Energy bounds for the spin-3/2 XX–Heisenberg chain with nickel-mean bonds

An infinite chain has spins Sₙ of length 3/2 (ħ = 1). A bond of type A adds SˣₙSˣₙ₊₁ + SʸₙSʸₙ₊₁ to H, and one of type B adds 0.75 Sₙ·Sₙ₊₁. The letters are those of the infinite word that A → ABBB, B → A generates. Bound the ground-state energy per site, e.

Bounds are rounded outwards (lower ones down, upper ones up). Gaps come from the printed bounds.

The word begins ABBBAAAABBBABBBABBBABBBA. The letter counts transform by [[1, 1], [3, 0]], with leading eigenvalue (1 + √13)/2, so A and B have frequencies (−1 + √13)/6 and (7 − √13)/6. Counting longer words in the substituted ones gives theirs likewise. Share each term equally among the windows of three spins that hold it. H is the sum of the windows' operators, so e is at least the mean of their lowest levels.

bonds | frequency | operator | lowest level
AA | (−5 + 2√13)/9 | 0.5 (Sˣ₁Sˣ₂ + Sʸ₁Sʸ₂) + 0.5 (Sˣ₂Sˣ₃ + Sʸ₂Sʸ₃) | −2.5443
AB | (7 − √13)/18 | 0.5 (Sˣ₁Sˣ₂ + Sʸ₁Sʸ₂) + 0.375 S₂·S₃ | −2.3886
BA | (7 − √13)/18 | 0.375 S₁·S₂ + 0.5 (Sˣ₂Sˣ₃ + Sʸ₂Sʸ₃) | −2.3886
BB | (7 − √13)/9 | 0.375 S₁·S₂ + 0.375 S₂·S₃ | −2.25

So e ≥ −2.3746.

On four spins equal shares give −2.3649. Shares may depend on the word, if they still add up along the chain. These optimized and rounded ones do better:

bonds | frequency | operator | lowest level
AAA | (−10 + 4√13)/27 | 0.2 (Sˣ₁Sˣ₂ + Sʸ₁Sʸ₂) + 0.6 (Sˣ₂Sˣ₃ + Sʸ₂Sʸ₃) + 0.2 (Sˣ₃Sˣ₄ + Sʸ₃Sʸ₄) | −2.5070
AAB | (−5 + 2√13)/27 | 0.2 (Sˣ₁Sˣ₂ + Sʸ₁Sʸ₂) + 0.5 (Sˣ₂Sˣ₃ + Sʸ₂Sʸ₃) + 0.15 S₃·S₄ | −2.1741
ABB | (7 − √13)/18 | 0.3 (Sˣ₁Sˣ₂ + Sʸ₁Sʸ₂) + 0.4 S₂·S₃ + 0.15 S₃·S₄ | −2.3599
BAA | (−5 + 2√13)/27 | 0.2 S₁·S₂ + 0.5 (Sˣ₂Sˣ₃ + Sʸ₂Sʸ₃) + 0.2 (Sˣ₃Sˣ₄ + Sʸ₃Sʸ₄) | −2.3202
BAB | (31 − 7√13)/54 | 0.2 S₁·S₂ + 0.4 (Sˣ₂Sˣ₃ + Sʸ₂Sʸ₃) + 0.15 S₃·S₄ | −2.0075
BBA | (7 − √13)/18 | 0.2 S₁·S₂ + 0.4 S₂·S₃ + 0.3 (Sˣ₃Sˣ₄ + Sʸ₃Sʸ₄) | −2.5039
BBB | (7 − √13)/18 | 0.2 S₁·S₂ + 0.4 S₂·S₃ + 0.15 S₃·S₄ | −2.2518

So e ≥ −2.3347.

From above, cut the chain into blocks in symmetrized ground states, so that cut bonds average to zero. For example, open blocks have ground energies −2.803 for A, −2.813 for B, −7.553 for AAA, −7.265 for AAB, −6.951 for ABB, −7.005 for BAB and −6.886 for BBB. Optimized cuts give e ≤ −1.404 for blocks of up to 2 spins, −1.774 for 4, −1.917 for 6 and −1.998 for 8. With up to six, the main blocks are ABBBA (20% of the spins), BBABB (13%) and BBAAA (9%). After 8 substitutions A and B become blocks of 1159 and 508 spins that tile the chain with the frequencies of A and B. On them, matrix-product states of bond dimension 16 have energies of at most −2576.00 and −1126.38, so the mean energy over the mean length gives e ≤ −2.220.

In the optimized lower bounds below, each window may pass to the next any operator on their common spins, which can beat the shares printed above. A gap is the distance to −2.220, as a fraction of |e| ≈ 2.220.

spins | words | equal shares | gap | optimized | gap | time
3 | 4 | −2.3746 | 7.0% | −2.3643 | 6.5% | 0.4 s
4 | 7 | −2.3649 | 6.5% | −2.320 | 4.5% | 6 s

Hence −2.320 ≤ e ≤ −2.220. The lower bound comes from the optimized windows of four spins in this table, by a separate certificate that is not printed.